Quantum bond vibrations in a C₁₃H₁₁⁺ skeleton with one five-membered ring and one seven-membered ring

In a Su–Schrieffer–Heeger model without Coulomb terms, 12 π electrons in all, each of spin ½, move on 13 carbon atoms, bonded along 1–2–3–4–5–6–7–8–2, 5–9–10–11–12–13–9. The one-electron matrix h has −t on each of the 14 bonds, and each t is the coordinate of its own untruncated oscillator, with the potential (t − 1)²/κ and the quantum ω. In units of an unstrained bond's hopping, κ = 0.5 and ω = 0.05. Enclose the ground energy E, counted from the free oscillators' zero-point energy.

Bounds are rounded outwards (lower ones down, upper ones up), and both terms of a bond's energy are rounded so as to lower it. The tables' gaps come from the printed numbers.

At t = 1, det(x + h) = (x² + x − 1)(x⁵ − 2x⁴ − 4x³ + 8x² − 2)(x⁶ + x⁵ − 6x⁴ − 5x³ + 8x² + 5x − 1). The occupied Hückel levels are −2.297, −1.982, −1.493, −1.264, −0.640, −0.618, which before rounding give −16.587. A Lewis structure that doubles 2–8, 3–4, 5–9, 6–7, 10–11, 12–13, at t = 1.5, gives E ≤ −6·2.5 = −15.

At any geometry the electrons' energy is at least −tr|X| − μ, with X = h − μ, and tr|X| ≤ tr(A + XA⁻¹X)/2 for every matrix A > 0. That is quadratic in the t's, so H lies above a set of softened harmonic oscillators. For μ = 0 and a diagonal A, each atom adds −A/2. A bond gains −ct², with c the mean of 1/A on its two atoms, and its ground energy is −c/(1 − κc) + (ω/2)(√(1 − κc) − 1).
A = 2, as in McClelland's bound, gives E ≥ −13·1 − 14(0.6667 + 0.0034) = −22.3814. Better, take A = 1.4 on the one atom with one bond, 1.9 on the nine atoms with two bonds and 2.3 on the three atoms with three bonds:
one bond of type 1–3: c = 185/322, 1 − κc = 459/644, energy −0.8062 − 0.0039
six bonds of type 2–2: c = 10/19, 1 − κc = 14/19, energy −0.7143 − 0.0036
six bonds of type 2–3: c = 210/437, 1 − κc = 332/437, energy −0.6326 − 0.0033
one bond of type 3–3: c = 10/23, 1 − κc = 18/23, energy −0.5556 − 0.0029
So E ≥ −(1·1.4 + 9·1.9 + 3·2.3)/2 − 1·0.8101 − 6·0.7179 − 6·0.6359 − 1·0.5585 = −22.1914.

From above, relaxing the bonds to t = 1 + κp, with p the bond order, moves the levels to −2.95, −2.57, −1.91, −1.69, −0.89, −0.81, at an elastic cost of 2.535. From the unrounded levels, that determinant gives E ≤ −19.104, and mixing in states with one phonon and one electron–hole pair gives E ≤ −19.125 (30 ms). The unrounded levels' HOMO–LUMO gap goes from 0.455 to 0.614. The tables give upper minus lower bound relative to the upper bound's gain over Hückel, here 2.538. The choice A = |X|, with μ at the Fermi level, makes the inequality exact at one geometry. At the relaxed one its diagonal is 1.10, 2.13, 1.68, 1.72, 2.02, 1.66, 1.78, 1.63, 1.91, 1.61, 1.65, 1.65, 1.61. The first two rows are worked above, and each later bound is a separate certificate with a full matrix A.
A | E ≥ | gap
a number | −22.3814 | 128%
by number of bonds | −22.1914 | 121%
|X| with every t ≈ 1.30 | no bound: the oscillators are unstable | undefined
|X| at the relaxed geometry | −19.226 | 4.0%
optimized (30 ms) | −19.216 | 3.6%

At the relaxed geometry the comparison potential touches the true one and is convex, so for classical nuclei that geometry is the global minimum (to 10⁻⁶ in energy). The optimized A leaves frequencies of 0.43, 0.44, 0.46, 0.62, 0.66, 0.69, 0.72, 0.72, 0.77, 0.79, 0.84, 0.84, 0.86, 0.87 times ω. Against the determinant it loses 0.112, 3.8% of that in the potential's minimum and 96.2% in zero-point energy, while the phonon admixture gains 0.021. Uncertified:
bonds | Hückel p | relaxed t | mean t in the lower bound
1–2 | 0.61 | 1.33 | 1.33
2–3 | 0.50 | 1.23 | 1.23
2–8 | 0.55 | 1.27 | 1.27
3–4 | 0.71 | 1.38 | 1.38
4–5 | 0.55 | 1.26 | 1.26
5–6 | 0.49 | 1.23 | 1.24
5–9 | 0.51 | 1.28 | 1.27
6–7 | 0.69 | 1.36 | 1.35
7–8 | 0.61 | 1.30 | 1.31
9–10, 9–13 | 0.53 | 1.25 | 1.25
10–11, 12–13 | 0.72 | 1.38 | 1.37
11–12 | 0.57 | 1.26 | 1.26

one change | range of relaxed t | E ≥, relaxed A | E ≥, optimized A | E ≤ | gap
ω = 0.03 | as above | −19.177 | −19.173 | −19.116 | 2.3%
ω = 0.3 | as above | −19.832 | −19.694 | −19.212 | 18%
ω = 0.5 | as above | −20.317 | −20.029 | −19.268 | 28%
ω = 1 | as above | −21.530 | −20.774 | −19.376 | 50%
κ = 0.1 | 1.05 to 1.07 | −17.113 | −17.112 | −17.093 | 3.8%
κ = 0.2 | 1.10 to 1.15 | −17.640 | −17.637 | −17.599 | 3.8%
κ = 0.3 | 1.14 to 1.22 | −18.166 | −18.163 | −18.107 | 3.7%
κ = 1.2 | 1.42 to 2.03 | unstable | −23.031 | −22.757 | 4.4%
κ = 1.5 | 1.47 to 2.33 | unstable | −24.741 | −24.364 | 4.8%